The vertical singlet–triplet gap of trans-nitrous acid, by partitioning

trans-Nitrous acid, HONO, is a chain H–O–N–O′ with dihedral angle τ (0° is cis), with z pointing from O to N and H in the yz plane on the +y side. It has O–H = 0.97 Å, O–N = 1.40 Å, O′–N = 1.17 Å, ∠HON = 103°, ∠O′NO = 111° and τ = 180°. Ĥ is the Coulomb Hamiltonian of 18 electrons (6 more are frozen) in 11 orbitals: 4a′² 5a′² 6a′² 7a′² 8a′² 1a″² 9a′² 2a″² 10a′² of Hartree–Fock (RHF) in cc-pVDZ, and the lowest 2 of the 4 virtual combinations closest to the STO-3G space. Its rounded integrals define a finite-basis problem, not the continuum one. Energies are in mEh, with totals counted from E(RHF) = −204.658 Eh. The Fock levels are 4a′ −1608 (46% on O′), 5a′ −1405 (60% on O), 6a′ −941 (37% on O′), 7a′ −784, 8a′ −725 (45% on O′), 1a″ −681 (40% on N), 9a′ −615 (47% on O), 2a″ −519 (67% on O), 10a′ −451 (46% on O′), 3a″ 158 (57% on N) and 11a′ 431 (50% on N). Percentages are uncertified weights of orbitals on atoms and, below, of vectors in excitations i → a of the RHF determinant (only the largest are listed). The active orbitals are then relaxed to minimize the mean energy of the two states below (CASSCF), and keep their names.

Bound G = E(triplet) − E(singlet) between the lowest states of each spin in these orbitals (labels in Cs), from growing sets of perturbatively selected configurations. Bounds are rounded outwards. Widths are taken from the printed bounds; other table entries, intermediate steps and diagnostics use unrounded values.

As an exception, the bounds on G come from the printed bounds on the two energies. The Ritz bound U is rounded up.

Each set starts from the heaviest configuration in its spin's lowest state, as found by an untimed diagonalization. The kept configurations give a Ritz bound U, with residual r. Replacing Ĥ's block among the others by anything smaller gives a lower bound, as a small Schur complement. Two choices are a flat floor q, and a scaled diagonal U + κ(D − U), with D each configuration's mean energy. The best q and κ are found from that whole block, and proved by Cholesky factorizations. For small r, the scaled bound is usually about U − e₂/κ, where e₂ = Σr²/(D − U) is the second-order correction.

The singlet (642 ¹A′ states) starts from RHF's occupations. Its largest second-order terms are 17.8 (1a″² → 3a″²), 13.7 (2a″ 10a′ → 3a″ 11a′) and 8.33 (2a″² → 3a″²). With a residual norm of 370.76 and q = 177, the flat bound is 91.44 − √(85.56² + 370.76²) ≈ −289.1.
kept | ms | U | ‖r‖ | q | flat bound | e₂ | κ | scaled bound | state that limits κ
1 | 190 | 5.9 | 371 | 177 | −289.1 | 111 | 0.29 | −221.1 | 53% 2a″ → 3a″
5 | 180 | −25.8 | 324 | 207 | −315.6 | 73.8 | 0.39 | −199.8 | 59% 10a′² → 3a″²
17 | 150 | −61.0 | 250 | 282 | −206.8 | 34.6 | 0.51 | −127.6 | 22% 9a′² → 3a″²
53 | 150 | −86.1 | 144 | 339 | −154.5 | 9.47 | 0.55 | −106.4 | 32% 9a′² → 3a″²
132 | 200 | −93.7 | 74.2 | 482 | −105.2 | 2.04 | 0.56 | −97.7 | 29% 9a′² → 3a″²
289 | 330 | −95.67 | 26.5 | 991 | −96.39 | 0.239 | 0.71 | −96.04 | 20% 8a′ 9a′ 10a′ → 3a″² 11a′
With 132 kept, the scaled bound is 1.8 under the uncertified −95.924, and the flat one 9.3. Plain U − e₂ is no bound: with 17 kept it gives −95.6, above that −95.924.

The triplet (744 ³A″ states) starts from 10a′ → 3a″. Its largest second-order terms are 7.11 (8a′ → 3a″), 5.79 (9a′ 10a′ → 3a″ 11a′) and 5.30 (9a′ 2a″ → 3a″²). With a residual norm of 328.68 and q = 162, the flat bound is 128.16 − √(33.84² + 328.68²) ≈ −202.3.
kept | ms | U | ‖r‖ | q | flat bound | e₂ | κ | scaled bound | state that limits κ
1 | 210 | 94.4 | 329 | 162 | −202.3 | 100 | 0.19 | −134.9 | 62% 9a′ → 3a″
6 | 200 | 83.0 | 314 | 292 | −147.9 | 78.1 | 0.37 | −73.6 | 52% 2a″ 10a′ → 3a″²
20 | 220 | 50.7 | 266 | 347 | −122.7 | 41.5 | 0.47 | −32.4 | 45% 2a″ 10a′ → 3a″²
61 | 250 | 27.0 | 192 | 349 | −126.5 | 18.2 | 0.52 | −9.8 | 37% 2a″ → 11a′
149 | 280 | 11.7 | 94.3 | 494 | −13.2 | 4.01 | 0.56 | 3.5 | 33% 2a″² → 3a″ 11a′
337 | 530 | 8.4 | 49.1 | 1041 | 5.7 | 0.858 | 0.70 | 7.0 | 9.6% 8a′ 2a″² → 3a″ 11a′²
With 149 kept, the scaled bound is 3.9 under the uncertified 7.398, and the flat one 21. Plain U − e₂ is no bound: with 20 kept it gives 9.2, above that 7.398. Ignoring the signs outside the kept 149, as Gershgorin's discs do, would cut κ from 0.56 to −0.77.

Factorizations show that no other symmetry of either spin in this space falls below its bound. Row by row, with the better lower bound, G lies in [−140.8, 315.5], [−47.8, 282.8], [28.6, 178.3], [76.3, 133.4], [97.2, 109.4] and [102.67, 104.44]. The last is [2.793, 2.842] eV, with a width of 1.7% of the uncertified |G| = 103.3 mEh. In this space the singlet is lower, as row 3 is the first to show.

Varying O–N, with new orbitals and about 45% kept:
O–N | singlet | energy | triplet | energy | G
1.20 Å | ¹A′, 93% RHF's occupations | [−46.03, −45.91] | ³A″, 94% 10a′ → 3a″ | [63.90, 64.39] | [109.81, 110.42]
1.40 Å | ¹A′, 91% RHF's occupations | [−96.04, −95.67] | ³A″, 90% 10a′ → 3a″ | [7.0, 8.4] | [102.67, 104.44]
1.60 Å | ¹A′, 87% RHF's occupations | [−92.93, −92.55] | ³A″, 85% 10a′ → 3a″ | [−1.60, −0.79] | [90.95, 92.14]
1.90 Å | ¹A′, 77% RHF's occupations | [−75.43, −75.00] | ³A″, 74% 10a′ → 3a″ | [−22.33, −21.89] | [52.67, 53.54]
2.20 Å | ¹A′, 65% RHF's occupations | [−61.25, −60.95] | ³A″, 69% 10a′ → 3a″ | [−66.0, −39.3] | [−5.05, 21.95]

So G falls at each step from 1.20 Å to 2.20 Å.